Temple and Schur bounds for Cu₃Mn₂ as a strip of 3 edge-sharing triangles

Sites 1, 5 are Mn²⁺ (s = 5/2); sites 2, 3, 4 are Cu²⁺ (s = 1/2). H = Σ J Sᵢ·Sⱼ over 7 bonds (model values, cm⁻¹):
J = 20 on 1–2
J = 16 on 2–4
J = 15 on 4–5
J = 10 on 1–3, 2–3, 3–5
J = 9 on 3–4
Bound E(S), the lowest energy of total spin S, and find the ground state's spin.

Bounds are rounded outwards (lower ones down, upper ones up), and the squared elements w and the terms of Schur's sum are rounded up. Errors and differences come from the printed numbers.

With S(…) summing spins, H is H₀ = 20 S₁·S₂ + 15 S₄·S₅ + 10 S(1,2,4,5)·S₃ plus V = 16 S₂·S₄ − S₃·S₄. If S(1,2), S(4,5) and S(1,2,4,5) have spins a, b and c, H₀ has Kambe's levels ε = 10 a(a+1) + 7.5 b(b+1) − 5 c(c+1) + 5 S(S+1) − 170. Piece by piece,
  16 S₂·S₄ ≥ −16×(1/2)×(1/2 + 1) = −12
  −S₃·S₄ ≥ −(1/2)×(1/2) = −0.25
So V ≥ −12 − 0.25 = −12.25.

By Weyl, a sector's nth level is at least its nth ε − 12.25; ρ is this bound for n = 2. Its first Kambe state has ⟨H⟩ = η ≥ E, where each bond of V adds J × projection factors × the dot product of the groups it joins. V's squared elements w to other states follow from 6j symbols, and only nonzero ones are listed. Temple gives E ≥ η − Σw/(ρ − η) if η < ρ. The Schur complement gives E ≥ L if L < ρ and Σ w/(ε − 12.25 − L) ≤ η − L.

S = 7/2, 8 multiplets: (a, b, c) = (2, 2, 4) at ε = −86.25, (2, 2, 3) at −46.25, (2, 3, 4) at −41.25, (3, 2, 4) at −26.25, …
  η = −86.25 + 16×(−1/6)×(−1/6)×4 − 1×(−1/12)×(−5/2) = −6097/72, between −84.68056 and −84.68055, and ρ = −58.5.
  To (2, 2, 3) at −46.25: w = 1/64 = 0.015625
  To (2, 3, 4) at −41.25: w = (4×16 − 3×1)²×25/10368 < 8.9724
  To (3, 2, 4) at −26.25: w = 16²×25/648 < 9.8766
  To (2, 3, 3) at −1.25: w < 0.0026042
  To (3, 3, 4) at 18.75: w = 16²×55/1296 < 10.865
  Temple: E ≥ −84.68056 − 29.7322292/26.18055 ≥ −85.817.
  Schur: L = −85.293 works, as 0.015625/26.793 + 8.9724/31.793 + 9.8766/46.793 + 0.0026042/71.793 + 10.865/91.793 ≤ 0.00059 + 0.28222 + 0.21108 + 0.00004 + 0.11837 = 0.6123 ≤ 0.61244.

S = 5/2, 8 multiplets: (a, b, c) = (2, 2, 3) at ε = −81.25, (2, 2, 2) at −51.25, (2, 3, 3) at −36.25, (3, 2, 3) at −21.25, …
  η = −81.25 + 0 − 1×(−1/12)×(−2) = −977/12, between −81.4167 and −81.4166, and ρ = −63.5.
  To (2, 2, 2) at −51.25: w < 0.02778
  To (2, 3, 3) at −36.25: w = (16 − 1)²×1/24 = 9.375
  To (3, 2, 3) at −21.25: w = 16²×1/24 < 10.67
  To (2, 3, 2) at −6.25: w < 0.006945
  To (3, 3, 3) at 23.75: w = 16²×5/48 < 26.67
  Temple: E ≥ −81.4167 − 46.749725/17.9166 ≥ −84.026.
  Schur: L = −82.201 works, as 0.02778/18.701 + 9.375/33.701 + 10.67/48.701 + 0.006945/63.701 + 26.67/93.701 ≤ 0.0015 + 0.2782 + 0.2191 + 0.0002 + 0.2847 = 0.7837 ≤ 0.7843.

S = 3/2, 8 multiplets: (a, b, c) = (2, 2, 2) at ε = −76.25, (2, 2, 1) at −56.25, (2, 3, 2) at −31.25, (3, 2, 2) at −16.25, …
  η = −76.25 + 16×(−1/6)×(−1/6)×(−3) − 1×(−1/12)×(−3/2) = −1865/24, between −77.70834 and −77.70833, and ρ = −68.5.
  To (2, 2, 1) at −56.25: w < 0.036459
  To (2, 3, 2) at −31.25: w = (2×16 − 3×1)²×1/144 < 5.8403
  To (3, 2, 2) at −16.25: w = 16²×1/36 < 7.1112
  To (2, 3, 1) at −11.25: w < 0.010417
  To (3, 3, 2) at 28.75: w = 16²×1/6 < 42.667
  Temple: E ≥ −77.70834 − 55.665376/9.20833 ≥ −83.754.
  Schur: L = −78.471 works, as 0.036459/9.971 + 5.8403/34.971 + 7.1112/49.971 + 0.010417/54.971 + 42.667/94.971 ≤ 0.00366 + 0.16701 + 0.14231 + 0.00019 + 0.44927 = 0.76244 ≤ 0.76266.

S = 1/2, 6 multiplets: (a, b, c) = (2, 2, 1) at ε = −71.25, (2, 2, 0) at −61.25, (2, 3, 1) at −26.25, (3, 2, 1) at −11.25, …
  η = −71.25 + 16×(−1/6)×(−1/6)×(−5) − 1×(−1/12)×(−1) = −662/9, between −73.5556 and −73.5555, and ρ = −73.5.
  To (2, 2, 0) at −61.25: w < 0.04167
  To (2, 3, 1) at −26.25: w = (16 − 3×1)²×7/648 < 1.826
  To (3, 2, 1) at −11.25: w = 16²×7/648 < 2.766
  To (3, 3, 1) at 33.75: w = 16²×35/162 < 55.31
  Temple: E ≥ −73.5556 − 59.94367/0.0555 ≥ −1153.622, worse than Weyl's −83.5.
  Schur: L = −74.292 works, as 0.04167/0.792 + 1.826/35.792 + 2.766/50.792 + 55.31/95.792 ≤ 0.0527 + 0.0511 + 0.0545 + 0.5774 = 0.7357 ≤ 0.7364.

Diagonalization certifies −85.24216 ≤ E(7/2) ≤ −85.24215. Errors from that upper end, relative to η − E ≈ −84.68055 + 85.24215 = 0.5616, with Schur and Ritz keeping the lowest Kambe states exactly:
  Weyl: ≥ −98.5 (2361%)
  Temple: ≥ −85.817 (102%)
  1 state: ≥ −85.293 (9.1%), ≤ −84.68055 (100%)
  2 states: ≥ −85.293 (9.1%), ≤ −84.68055 (100%)
  3 states: ≥ −85.289 (8.3%), ≤ −84.887 (63%)
  5 states: ≥ −85.262 (3.5%), ≤ −85.092 (27%)
  7 states: ≥ −85.24216 (<0.01%), ≤ −85.24215 (<0.01%)
Second-order perturbation theory, −84.68055 − 0.015625/40 − 8.9724/45 − 9.8766/60 − 0.0026042/85 − 10.865/105 ≈ −85.148, is too high by 17% of η − E.

For other spins Weyl gives E(9/2) ≥ −58.5 from (2, 3, 5), E(11/2) ≥ −3.5 from (2, 3, 5), E(13/2) ≥ 61.5 from (3, 3, 6). So S = 7/2 is lowest, by between −82.201 + 85.24215 = 3.04115 and −81.4166 + 85.24216 = 3.82556 cm⁻¹.